Charge transfer with four strictly correlated electrons on 11 sites of a square lattice

A finite lattice model has four electrons, at most one per site. The sites are A (1,0), B (2,0), C (1,1), D (0,2), E (1,2), F (2,2), G (1,3), H (2,3), J (1,4), K (2,4), L (1,5):

    A B
    C
  D E F
    G H
    J K
    L

The screened pair energy 100 exp(−r/3)/r is rounded to w = 72, 44, 26, 21, 14, 12, 11, 7, 6, 4, 4 at squared distances r² = 1, 2, 4, 5, 8, 9, 10, 16, 17, 25, 26. For 0 ≤ x ≤ 0.6 the mean occupations are ρ = A 0.1 + x, B 0.2, C 0.1 + x, D 0.3, E 0.6 − x, F 0.3, G 1 − x, H 0.6 − x, J 0.4, K 0.3, L 0.1 + x. A plan is a mixture of configurations (lists of occupied sites) with these means, and V(x) is the least mean repulsion of any plan.

The pair energies are
   B  C  D  E  F  G  H  J  K  L
A 72 72 21 26 21 12 11  7  6  4
B    44 14 21 26 11 12  6  7  4
C       44 72 44 26 21 12 11  7
D          72 26 44 21 21 14 11
E             72 72 44 26 21 12
F                44 72 21 26 11
G                   72 72 44 26
H                      44 72 21
J                         72 72
K                            44

Lower bounds. For a potential u on the sites, let c be the least of repulsion minus summed u over the 330 configurations. Averaging over a plan gives V(x) ≥ c + Σ u_i ρ_i(x), a line of slope u_A + u_C + u_L − u_E − u_G − u_H. Each u below is optimal at the stated x, and a configuration that attains c is in brackets.
1. At x = 0, u = (5, 0, 43, 68, 126, 80, 177, 124, 98, 68, 15) has c = 237 − 432 = −195 (AEGH) and Σuρ = 437.3 − 364x, so V ≥ 242.3 − 364x.
2. At x = 0.6, u = (29, 0, 60, 16, 29, 22, 43, 28, 70, 40, 35) has c = 147 − 167 = −20 (ACGL) and Σuρ = 141 + 24x, so V ≥ 121 + 24x.
3. Lines 1 and 2 cross at x ≈ 0.31, where u = (7, 0, 47, 44, 79, 45, 103, 51, 79, 45, 21) has c = 117 − 175 = −58 (ADFJ) and Σuρ = 260.3 − 158x, so V ≥ 202.3 − 158x.
4. Lines 1 and 3 cross at x ≈ 0.19, where u = (5, 0, 49, 58, 100, 64, 137, 84, 74, 44, 8) has c = 181 − 286 = −105 (AEGK) and Σuρ = 333 − 259x, so V ≥ 228 − 259x.
5. Lines 2 and 3 cross at x ≈ 0.45, where u = (29, 0, 69, 39, 74, 40, 80, 46, 56, 40, 16) has c = 171 − 218 = −47 (ACGK) and Σuρ = 221.5 − 86x, so V ≥ 174.5 − 86x.
6. Lines 1 and 4 cross at x ≈ 0.14, where u = (5, 0, 61, 70, 135, 87, 168, 115, 89, 59, 15) has c = 237 − 423 = −186 (AEGH) and Σuρ = 426.5 − 337x, so V ≥ 240.5 − 337x.
7. Lines 3 and 4 cross at x ≈ 0.25, where u = (7, 0, 49, 53, 93, 57, 127, 72, 89, 57, 28) has c = 141 − 244 = −103 (ADGK) and Σuρ = 320.1 − 208x, so V ≥ 217.1 − 208x.
8. Lines 3 and 5 cross at x ≈ 0.39, where u = (7, 0, 47, 39, 74, 40, 93, 46, 69, 40, 16) has c = 117 − 155 = −38 (ADFJ) and Σuρ = 235.3 − 143x, so V ≥ 197.3 − 143x.
9. Lines 2 and 5 cross at x ≈ 0.49, where u = (29, 0, 66, 24, 57, 37, 65, 45, 56, 40, 16) has c = 171 − 200 = −29 (ACGK) and Σuρ = 190 − 56x, so V ≥ 161 − 56x.
10. Lines 4 and 6 cross at x ≈ 0.16, where u = (5, 0, 54, 63, 121, 80, 153, 100, 74, 44, 8) has c = 237 − 379 = −142 (AEGH) and Σuρ = 378 − 307x, so V ≥ 236 − 307x.
11. Lines 4 and 7 cross at x ≈ 0.21, where u = (5, 0, 49, 58, 100, 62, 137, 82, 99, 67, 33) has c = 181 − 309 = −128 (AEGK) and Σuρ = 350.6 − 232x, so V ≥ 222.6 − 232x.
12. Lines 3 and 7 cross at x ≈ 0.30, where u = (7, 0, 49, 53, 91, 55, 125, 70, 89, 55, 28) has c = 141 − 240 = −99 (ADGK) and Σuρ = 314.5 − 202x, so V ≥ 215.5 − 202x.
13. Lines 7 and 11 cross at x ≈ 0.23, where u = (5, 0, 49, 54, 96, 58, 129, 74, 91, 59, 29) has c = 181 − 289 = −108 (AEGK) and Σuρ = 327 − 216x, so V ≥ 219 − 216x.
14. Lines 7 and 13 cross at x ≈ 0.24, where u = (6, 0, 49, 53, 94, 57, 127, 72, 89, 57, 28) has c = 181 − 284 = −103 (AEGK) and Σuρ = 320.6 − 210x, so V ≥ 217.6 − 210x.

Upper bounds. At both ends, and wherever the highest line changes, a plan attains it:
x = 0: 0.2 DFGK + 0.2 EGHJ + 0.1 AEGH + 0.1 BEGH + 0.1 BEGK + 0.1 CGHJ + 0.1 DFGJ + 0.1 EGHL costs 0.2·198 + 0.2·330 + 0.1·237 + 0.1·232 + 0.1·176 + 0.1·247 + 0.1·228 + 0.1·247 = 242.3.
Lines 1 and 6, x = 1.8/27 = 1/15: 1/6 BEGK + 1/6 CGHJ + 1/6 DFGJ + 1/6 EGHL + 2/15 AEGH + 2/15 DFGK + 1/30 AEHJ + 1/30 BEHJ costs (1/6)·176 + (1/6)·247 + (1/6)·228 + (1/6)·247 + (2/15)·237 + (2/15)·198 + (1/30)·158 + (1/30)·153 = 6541/30.
Lines 6 and 10, x = 4.5/30 = 0.15: 0.25 CGHL + 0.25 DFGJ + 0.2 BEGK + 0.15 AEHJ + 0.05 AEGH + 0.05 AEGK + 0.05 DFGK costs 0.25·173 + 0.25·228 + 0.2·176 + 0.15·158 + 0.05·237 + 0.05·181 + 0.05·198 = 189.95.
Lines 10 and 4, x = 8/48 = 1/6: 7/30 CGHL + 0.2 DFGJ + 1/6 AEHJ + 1/6 BEGK + 0.1 AEGK + 1/30 BDGH + 1/30 CFGJ + 1/30 DFGK + 1/30 DFGL costs (7/30)·173 + 0.2·228 + (1/6)·158 + (1/6)·176 + 0.1·181 + (1/30)·174 + (1/30)·219 + (1/30)·198 + (1/30)·162 = 1109/6.
Lines 4 and 11, x = 5.4/27 = 0.2: 0.2 AEHJ + 0.2 CGHL + 0.1 AEGK + 0.1 BDGK + 0.1 BEGK + 0.1 CFGJ + 0.1 DFGJ + 0.1 DFGL costs 0.2·158 + 0.2·173 + 0.1·181 + 0.1·134 + 0.1·176 + 0.1·219 + 0.1·228 + 0.1·162 = 176.2.
Lines 11 and 13, x = 3.6/16 = 0.225: 0.225 AEHJ + 0.15 BDGK + 0.15 CFGJ + 0.15 CGHL + 0.15 DFGL + 0.1 AEGK + 0.025 BEGJ + 0.025 BEGK + 0.025 CGKL costs 0.225·158 + 0.15·134 + 0.15·219 + 0.15·173 + 0.15·162 + 0.1·181 + 0.025·208 + 0.025·176 + 0.025·158 = 170.4.
Lines 13 and 14, x = 1.4/6 = 7/30: 7/30 AEHJ + 1/6 BDGK + 1/6 CFGJ + 2/15 CGHL + 2/15 DFGL + 0.1 AEGK + 1/30 BEGL + 1/30 CGKL costs (7/30)·158 + (1/6)·134 + (1/6)·219 + (2/15)·173 + (2/15)·162 + 0.1·181 + (1/30)·146 + (1/30)·158 = 168.6.
Lines 14 and 7, x = 0.5/2 = 0.25: 0.25 AEHJ + 0.2 BDGK + 0.15 CFGJ + 0.1 CGHL + 0.1 DFGL + 0.05 AEGK + 0.05 AEGL + 0.05 CFGL + 0.05 CGKL costs 0.25·158 + 0.2·134 + 0.15·219 + 0.1·173 + 0.1·162 + 0.05·181 + 0.05·152 + 0.05·158 + 0.05·158 = 165.1.
Lines 7 and 12, x = 1.6/6 = 4/15: 4/15 AEHJ + 0.2 BDGK + 0.1 CFGJ + 0.1 CFGL + 1/15 AEGL + 1/15 CGHL + 1/15 CGKL + 1/15 DFGL + 1/30 AFGJ + 1/30 CDGK costs (4/15)·158 + 0.2·134 + 0.1·219 + 0.1·158 + (1/15)·152 + (1/15)·173 + (1/15)·158 + (1/15)·162 + (1/30)·177 + (1/30)·183 = 4849/30.
Lines 12 and 3, x = 13.2/44 = 0.3: 0.3 AEHJ + 0.3 CFGL + 0.1 ADGK + 0.1 BDGJ + 0.1 BDGK + 0.1 CGKL costs 0.3·158 + 0.3·158 + 0.1·141 + 0.1·168 + 0.1·134 + 0.1·158 = 154.9.
Lines 3 and 8, x = 5/15 = 1/3: 4/15 AEHJ + 7/30 CFGL + 2/15 CGKL + 0.1 ADGK + 1/15 ADFJ + 1/15 BCGJ + 1/15 BDGK + 1/15 BDGL costs (4/15)·158 + (7/30)·158 + (2/15)·158 + 0.1·141 + (1/15)·117 + (1/15)·171 + (1/15)·134 + (1/15)·110 = 4489/30.
Lines 8 and 5, x = 22.8/57 = 0.4: 0.2 ADFJ + 0.2 AEHJ + 0.2 BCGL + 0.2 CGKL + 0.1 ADGK + 0.1 CFGL costs 0.2·117 + 0.2·158 + 0.2·118 + 0.2·158 + 0.1·141 + 0.1·158 = 140.1.
Lines 5 and 9, x = 13.5/30 = 0.45: 0.3 ADFJ + 0.25 CGKL + 0.2 BCGL + 0.1 AEHJ + 0.05 ACGK + 0.05 ACGL + 0.05 AEHL costs 0.3·117 + 0.25·158 + 0.2·118 + 0.1·158 + 0.05·171 + 0.05·147 + 0.05·118 = 135.8.
Lines 9 and 2, x = 40/80 = 0.5: 0.3 ADFJ + 0.2 BCGL + 0.2 CGKL + 0.1 ACGL + 0.1 ACHJ + 0.1 AEKL costs 0.3·117 + 0.2·118 + 0.2·158 + 0.1·147 + 0.1·167 + 0.1·113 = 133.
x = 0.6: 0.3 ADFJ + 0.2 ACGL + 0.2 ACKL + 0.1 BCGL + 0.1 BCJL + 0.1 CGKL costs 0.3·117 + 0.2·147 + 0.2·144 + 0.1·118 + 0.1·145 + 0.1·158 = 135.4.
Mixing neighbouring plans attains it in between, so V is exact throughout. Its greatest sag below its end-to-end chord is 33.95, and relative to that the largest gap was 72% with 2 lines, 18% with 3, 13% with 4, 6.1% with 5 or 6, 3.2% with 7 or 8, 1.1% with 9 or 10, 0.52% with 11, 0.20% with 12 and 0.074% with 13.

At a kink two potentials are optimal, so their difference stops a combination of counts n from fluctuating:
x | slope | in every optimal plan
1/15 | −364 → −337 | 27n(C) + 18n(E) + 16n(F) + 11n(D) + 9n(ABL) = 27, and also n(ABCDL) = 1
0.15 | −337 → −307 | 15n(AB) + 8n(CDFL) + n(E) = 16, and also n(GHJK) = 2
1/6 | −307 → −259 | 21n(E) + 16n(FGH) + 5n(CD) = 37, and also n(EFGH) = 2
0.2 | −259 → −232 | 25n(JL) + 23n(K) − 2n(FH) = 23, and also n(FHK) = 1
0.225 | −232 → −216 | 2n(ABC) + n(DEFL) = 3
7/30 | −216 → −210 | 3n(A) + 2n(BC) + n(DFL) = 3
0.25 | −210 → −208 | n(A) − n(E) = 0
4/15 | −208 → −202 | n(EFGHK) = 2
0.3 | −202 → −158 | 10n(AB) + 8n(C) + 3n(L) + n(D) − 2n(E) − 9n(H) − 12n(G) = −1, and also n(GH) = 1
1/3 | −158 → −143 | n(ABC) − n(GJ) = 0
0.4 | −143 → −86 | 22n(AC) − 13n(GJ) = 9
0.45 | −86 → −56 | 17n(E) + 15n(DG) + 3n(CF) + n(H) = 18, and also n(DEG) = 1
0.5 | −56 → 24 | 19n(L) + 14n(J) − 6n(C) − 8n(D) − 15n(F) − 17n(H) − 22n(G) − 28n(E) = −9, and also n(JL) = 1
For any bias b between −56 and 24, V(x) − bx is least at x = 0.5.